Which solvable potential comes closest to a power plus a logarithm?

In the continuum in three dimensions, H = −∇² + V(r) (ħ = 1, mass ½), with V(r) = ln r − 4/r. With n radial nodes, bound the levels (n = 0, ℓ = 3), (n = 2, ℓ = 1), (n = 0, ℓ = 4) and (n = 0, ℓ = 6) by pointwise comparison with solvable potentials. Errors, in brackets, are relative to the kinetic energy.

Bounds are rounded outwards (lower ones down, upper ones up). Errors and the gap come from the printed numbers.

Let U be V plus the centrifugal term. If U − W ≥ c everywhere, min–max puts each level above c plus W's level, and U − W ≤ c puts it below. Each c is proved in interval arithmetic, for rounded parameters. Only some of the forms tried are listed. On each side the last is the best, leaving aside any that barely improves on a simpler one. Errors are measured from the middle of the node count's interval.

For n = 0, ℓ = 3, U = ln r − 4/r + 12/r², and a validated node count gives 1.44170 < E < 1.44171, with a kinetic energy near 0.998.
- The Coulomb form, W = s(s − 1)/r² − b/r, has the level −b²/(2n + 2s)². With s = 4 and b = 8: W = 12/r² − 8/r and U − W ≥ 2.3862, tightest at r ≈ 4.0. Adding −(8/8)² ≈ −1.0000 gives E ≥ 1.386 (5.6%).
- The Pöschl–Teller form, W = α²s(s − 1)/sinh²(αr) − α²b(b + 1) sech²(αr), has the level −α²(b − s − 2n)² if b > s + 2n. With α = 0.21, s = 3.04 and b = 6.38: W = 0.27349056/sinh²(0.21r) − 2.07642204 sech²(0.21r) and U − W ≥ 1.9222, tightest at r ≈ 2.7 and 5.3. Adding −(0.21·3.34)² ≈ −0.4920 gives E ≥ 1.430 (1.2%).
- From below, the search found no gain from moving s away from 4 in the Coulomb form.
- The oscillator form, W = s(s − 1)/r² + b²r², has the level b(4n + 2s + 1). With s = 4 and b = 0.206: W = 12/r² + 0.042436r² and U − W ≤ −0.2408, tightest at r ≈ 4.7. Adding 0.206·9 ≈ 1.8540 gives E ≤ 1.614 (17%).
- The trigonometric Rosen–Morse form, W = s(s − 1)α²/sin²(αr) − bα cot(αr), has the level −b²/(2n + 2s)² + α²(n + s)² inside a wall at π/α. With α = 0.14, s = 4.42 and b = 8.55: W = 0.29628144/sin²(0.14r) − 1.197 cot(0.14r) and U − W ≤ 1.99727, tightest at r ≈ 2.8 and 5.7. Adding 0.6188² − (8.55/8.84)² ≈ −0.55255 gives E ≤ 1.4448 (0.31%).
- From above, the search found no gain from moving s away from 4 in the oscillator form.
The gap is 1.5%. This is how far the two best curves lie from U:
r | 2.1 | 3.1 | 4.3 | 5.8 | 7.5
probability inside r | 2% | 16% | 50% | 85% | 98%
Pöschl–Teller, below | 0.0372 | 0.0024 | 0.0045 | 0.0023 | 0.0488
trigonometric Rosen–Morse, above | 0.0138 | 0.0004 | 0.0016 | 0.00004 | 0.0095

For n = 2, ℓ = 1, U = ln r − 4/r + 2/r², and a validated node count gives 1.6458 < E < 1.6459, with a kinetic energy near 1.00.
- Coulomb, with s = 2 and b = 7.97: W = 2/r² − 7.97/r and U − W ≥ 2.378, tightest at r ≈ 4.0. Adding −(7.97/8)² ≈ −0.993 gives E ≥ 1.38 (27%).
- Pöschl–Teller, with α = 0.29, s = 1.16 and b = 6.66: W = 0.01560896/sinh²(0.29r) − 4.29041196 sech²(0.29r) and U − W ≥ 1.675, tightest at r ≈ 0.81 and 6.1. Adding −(0.29·1.5)² ≈ −0.189 gives E ≥ 1.48 (17%).
- Oscillator, with s = 2 and b = 0.119: W = 2/r² + 0.014161r² and U − W ≤ 0.686, tightest at r ≈ 7.4. Adding 0.119·13 ≈ 1.547 gives E ≤ 2.24 (59%).
- Trigonometric Rosen–Morse, with α = 0.17, s = 2.29 and b = 6.83: W = 0.08537349/sin²(0.17r) − 1.1611 cot(0.17r) and U − W ≤ 1.7815, tightest at r ≈ 1.0 and 6.8. Adding 0.7293² − (6.83/8.58)² ≈ −0.1018 gives E ≤ 1.680 (3.4%).

For n = 0, ℓ = 4, U = ln r − 4/r + 20/r², and a validated node count gives 1.84678 < E < 1.84679, with a kinetic energy near 0.873.
- Coulomb, with s = 5 and b = 9.32: W = 20/r² − 9.32/r and U − W ≥ 2.6714, tightest at r ≈ 5.3. Adding −(9.32/10)² ≈ −0.8686 gives E ≥ 1.802 (5.1%).
- Pöschl–Teller, with α = 0.15, s = 3.84 and b = 8.57: W = 0.245376/sinh²(0.15r) − 1.84533525 sech²(0.15r) and U − W ≥ 2.34394, tightest at r ≈ 3.9 and 7.1. Adding −(0.15·4.73)² ≈ −0.50339 gives E ≥ 1.8405 (0.72%).
- Oscillator, with s = 5 and b = 0.153: W = 20/r² + 0.023409r² and U − W ≤ 0.2825, tightest at r ≈ 6.0. Adding 0.153·11 ≈ 1.6830 gives E ≤ 1.966 (14%).
- Trigonometric Rosen–Morse, with α = 0.12, s = 5.48 and b = 9.49: W = 0.35352576/sin²(0.12r) − 1.1388 cot(0.12r) and U − W ≤ 2.16642, tightest at r ≈ 3.5 and 6.5. Adding 0.6576² − (9.49/10.96)² ≈ −0.31730 gives E ≤ 1.8492 (0.28%).

For n = 0, ℓ = 6, U = ln r − 4/r + 42/r², and a validated node count gives 2.37582 < E < 2.37583, with a kinetic energy near 0.746.
- Coulomb, with s = 7 and b = 12.1: W = 42/r² − 12.1/r and U − W ≥ 3.0918, tightest at r ≈ 8.1. Adding −(12.1/14)² ≈ −0.7470 gives E ≥ 2.344 (4.3%).
- Pöschl–Teller, with α = 0.099, s = 5.56 and b = 12.4: W = 0.2484906336/sinh²(0.099r) − 1.62853416 sech²(0.099r) and U − W ≥ 2.83099, tightest at r ≈ 6.1. Adding −(0.099·6.84)² ≈ −0.45855 gives E ≥ 2.3724 (0.46%).
- Oscillator, with s = 7 and b = 0.0968: W = 42/r² + 0.00937024r² and U − W ≤ 0.9946, tightest at r ≈ 8.8. Adding 0.0968·15 ≈ 1.4520 gives E ≤ 2.447 (9.5%).
- Trigonometric Rosen–Morse, with α = 0.078, s = 7.93 and b = 13.2: W = 0.3343456116/sin²(0.078r) − 1.0296 cot(0.078r) and U − W ≤ 2.68741, tightest at r ≈ 10. Adding 0.61854² − (13.2/15.86)² ≈ −0.31010 gives E ≤ 2.3774 (0.21%).

By these comparisons, the step from (n = 0, ℓ = 3) up to (n = 2, ℓ = 1) is between 0.03 and 0.25, which proves their order.